Zero-point isotope shift between ¹¹⁵In⁷⁹Br and ¹¹⁵In⁸¹Br

The ¹Σ⁺ state of ¹¹⁵In⁷⁹Br, not rotating, is modelled in cm⁻¹ on the whole line by

H = −0.608939 d²/dx² + V, V = 20280y² + 300y³ + 2200y⁴ − 400y⁵, y = 1 − e⁻ˣ < 1.

Here x = 1.3(r − 2.564) for a bond length r in Å, and the reduced mass 46.7853 u gives the kinetic coefficient K = 0.608939. V was fitted to CCSD(T)/def2-TZVPP energies from 2.37 to 2.92 Å (rms error 0.8 cm⁻¹ about its unrounded minimum) and made to keep a single well outside that range; the rounded numbers define H.

For ¹¹⁵In⁸¹Br (reduced mass 47.4803 u) V is the same and K = 0.600026. With E(K) the lowest eigenvalue, bound Δ = E(0.608939) − E(0.600026), and the rms spread of r in ¹¹⁵In⁷⁹Br. All claims are about this model, not about experiment.

Bounds, including derived ones and any figure marked "at least", are rounded outwards (lower ones down, upper ones up). Percentages of Δ come from the printed bounds, and ⟨V⟩ is the printed upper bound less the kinetic energy.

Sturm's theorem gives V ≥ 20283(y + 2.2×10⁻⁵)² − 0.02, a Morse curve, so at each K used below

E(K) ≥ 1.000022√(20283K) − K/4 − 0.02.

This is 110.9657 for ¹¹⁵In⁷⁹Br and 110.1516 for ¹¹⁵In⁸¹Br. The state exp(−px − be⁻ˣ) has kinetic energy Kp/2. For ¹¹⁵In⁷⁹Br, p = 182.21 and b = 182.7 give 55.4773876 and ⟨V⟩ ≈ 55.5493431, so E ≤ 111.0267307, with energy variance 0.01591. For ¹¹⁵In⁸¹Br, p = 183.51 and b = 184 give 55.0553856 and ⟨V⟩ ≈ 55.1565349, so E ≤ 110.2119205, with energy variance 0.01346. From V ≥ 20300y² − 1, the next levels are at least 331.1 and 328.7. Temple's inequality subtracts 0.01591/220.07 and 0.01346/218.49, leaving the lower bounds 111.0266583 and 110.2118588.

Subtracting gives 0.75 ≤ Δ ≤ 0.88 with the Morse bound. But H is linear in K, so E(K) is concave, and the slope Δ/0.008913 lies between those of chords reaching a distance h further out on either side, to fictitious masses. Errors in E are then multiplied by 0.008913/h, while curvature costs more as h grows. With h = 0.02, the Morse formula gives E(0.628939) ≥ 112.7711 and E(0.580026) ≥ 108.3024, so

(112.7711 − 111.0267307)/0.02 ≤ Δ/0.008913 ≤ (110.2119205 − 108.3024)/0.02, or 0.777 ≤ Δ ≤ 0.851.

The table repeats this with three grades of bound on E, each also calculated at the fictitious masses. The last multiplies the trial state by a sextic in y (6 ms per mass), which gives [111.0267072, 111.0267073] and [110.2119010, 110.2119011] for the two real ones.

Δ from | Morse | Temple | Temple, 7 functions
subtraction | [0.75, 0.88] | [0.81473, 0.81488] | [0.8148061, 0.8148063]
h = 0.3 | [0.72, 0.96] | [0.73, 0.96] | [0.73, 0.96]
h = 0.09 | [0.777, 0.857] | [0.783, 0.852] | [0.783, 0.852]
h = 0.02 | [0.777, 0.851] | [0.805, 0.825] | [0.805, 0.825]
h = 0.006 | [0.71, 0.91] | [0.809, 0.820] | [0.809, 0.820]
h = 0.001 | [0.2, 1.4] | [0.8108, 0.8188] | [0.8114, 0.8182]

With the Morse bound, chords at h = 0.02 narrow the width from 16% of Δ to 9.1%. With Temple's, subtraction (0.018% of Δ) beats the best chords (0.98%, at h = 0.001). With 7 functions, subtraction (2.5×10⁻⁵% of Δ) beats the best chords (0.83%, at h = 0.001). The table's best ends give 0.8148061 ≤ Δ ≤ 0.8148063 cm⁻¹. The harmonic rule √20280·(√0.608939 − √0.600026) = 0.816280 is too high by at least 0.0014; less the Morse term 0.008913/4 it is 0.814052, too low by at least 0.00075.

The slope dE/dK is ⟨−d²/dx²⟩. Chords to K = 0.608939 ± 0.0006, with 11 functions, put it between 91.058 and 91.104, so Heisenberg's inequality gives Var x ≥ 1/(4·91.104). In the other direction, the sum rule Σₙ(Eₙ − E₀)|x₀ₙ|² = 0.608939 gives Var x ≤ 0.608939/(E₁ − E₀). From V ≥ 20300y² − 1, E₂ ≥ 551, and Lehmann's method with 10 functions proves E₁ − E₀ ≥ 221.259. Dividing by the scale 1.3 Å⁻¹, the rms spread of r in ¹¹⁵In⁷⁹Br lies in [4.0295, 4.0355] pm. A grid solution has 4.0328 pm, with 0.27% of the sum rule beyond n = 1 (both uncertified). The harmonic value 4.02641 pm is too low by at least 0.0030 pm.

Gaps and ratios use the printed bounds unless stated. Intermediate decimals and uncertified values are each rounded from full precision, but the Morse term is subtracted from the harmonic rule as printed.